A trapped atom with Weyl spin–orbit coupling

A spin-½ particle in three continuum dimensions has H = ½p² + ½r² + 0.75σ·p + ½σ·L, with Pauli matrices σ and ħ = m = 1. Enclose E, the lowest level of total angular momentum J = 1/2.

Bounds, including intermediate ones, are rounded outwards (lower ones down, upper ones up). Relative gaps come from the printed numbers.

The oscillator states (n, ℓ) in this sector have ℓ = 0 or 1, and energy 2n + ℓ + 3/2. On them σ·L = 0 and −2. The term in σ·p joins (n, 0) to (n, 1), with the squared element 0.5625(n + 3/2), and (n, 1) to (n + 1, 0), with 0.5625(n + 1). The sector is a chain with energies aᵢ and bonds bᵢ from i to i + 1:
i | n, ℓ | aᵢ | bᵢ²
0 | 0, 0 | 1.5 | 0.84375
1 | 0, 1 | 1.5 | 0.5625
2 | 1, 0 | 3.5 | 45/32
3 | 1, 1 | 3.5 | 1.125
4 | 2, 0 | 5.5 | 63/32
5 | 2, 1 | 5.5 | 1.6875
6 | 3, 0 | 7.5 | 81/32
7 | 3, 1 | 7.5 | 2.25

Cutting the chain gives upper bounds. For lower bounds, Cauchy–Schwarz trades each bond b of the tail for shifts −w and −b²/w of its two sites. If the tail then stays above ε, there are at most as many levels below ε as negative pivots dᵢ = aᵢ − ε − bᵢ²/dᵢ₊₁.

Keep 3 sites, with w alternating between 0.52 and 0.29 from b₂ on. Site 3 becomes 3.5 − 0.29 − (45/32)/0.52 ≥ 0.505, and site 4 becomes 5.5 − 0.52 − 1.125/0.29 ≥ 1.100. Every two sites these rise by 0.92 and 0.060. At ε = 0.462:
  d₂ = 3.038 − 0.52 ≈ 2.518
  d₁ = 1.038 − 0.5625/2.518 ≈ 0.8146
  d₀ = 1.038 − 0.84375/0.8146 ≈ 0.0022
With no negative pivots, E ≥ 0.462. The plain cut at ε = 0.484 has
  d₂ = 3.016
  d₁ = 1.016 − 0.5625/3.016 ≈ 0.8295
  d₀ = 1.016 − 0.84375/0.8295 ≈ −0.0012
With one negative pivot, E ≤ 0.484.

Keep 6 sites, with w alternating between 0.29 and 0.38 from b₅ on. Site 6 becomes 7.5 − 0.38 − 1.6875/0.29 ≥ 1.301034, and site 7 becomes 7.5 − 0.29 − (81/32)/0.38 ≥ 0.548815. Every two sites these rise by 0.060 and 0.52. At ε = 0.463709:
  d₅ = 5.036291 − 0.29 ≈ 4.74629
  d₄ = 5.036291 − (63/32)/4.74629 ≈ 4.621493
  d₃ = 3.036291 − 1.125/4.621493 ≈ 2.7928632
  d₂ = 3.036291 − (45/32)/2.7928632 ≈ 2.5327755
  d₁ = 1.036291 − 0.5625/2.5327755 ≈ 0.8142026
  d₀ = 1.036291 − 0.84375/0.8142026 ≈ 0.0000010
With no negative pivots, E ≥ 0.463709. The plain cut at ε = 0.463720 has
  d₅ = 5.03628
  d₄ = 5.03628 − (63/32)/5.03628 ≈ 4.645366
  d₃ = 3.03628 − 1.125/4.645366 ≈ 2.7941032
  d₂ = 3.03628 − (45/32)/2.7941032 ≈ 2.5329879
  d₁ = 1.03628 − 0.5625/2.5329879 ≈ 0.81421025
  d₀ = 1.03628 − 0.84375/0.81421025 ≈ −0.00000025
With one negative pivot, E ≤ 0.463720.

In exact arithmetic, with gaps relative to the oscillator energy 1:
sites | first w | lower | upper | relative gap | seconds
1 | 1.1 | 0.3 | 1.6 | 1.3 | 0.03
2 | 0.29 | 0.42 | 0.59 | 0.17 | 0.03
3 | 0.52 | 0.462 | 0.484 | 0.022 | 0.03
4 | 0.29 | 0.4633 | 0.4656 | 0.0023 | 0.03
5 | 0.42 | 0.46370 | 0.46388 | 1.8e-4 | 0.04
6 | 0.29 | 0.463709 | 0.463720 | 1.1e-5 | 0.04
8 | 0.29 | 0.463710832 | 0.463710855 | 2.3e-8 | 0.04

The eigenstate's weights on sites 0 to 5 are about 0.41569, 0.52908, 0.04639, 0.00836, 4.4e-4 and 3.8e-5 (uncertified).

The lowest level at four values of J:
J | without σ·p | lower | upper
1/2 | 1.5 | 0.46371 | 0.46372
3/2 | 2 | 1.08787 | 1.08788
5/2 | 2.5 | 1.66161 | 1.66162
7/2 | 3 | 2.21015 | 2.21016
Of these, J = 1/2 is the lowest.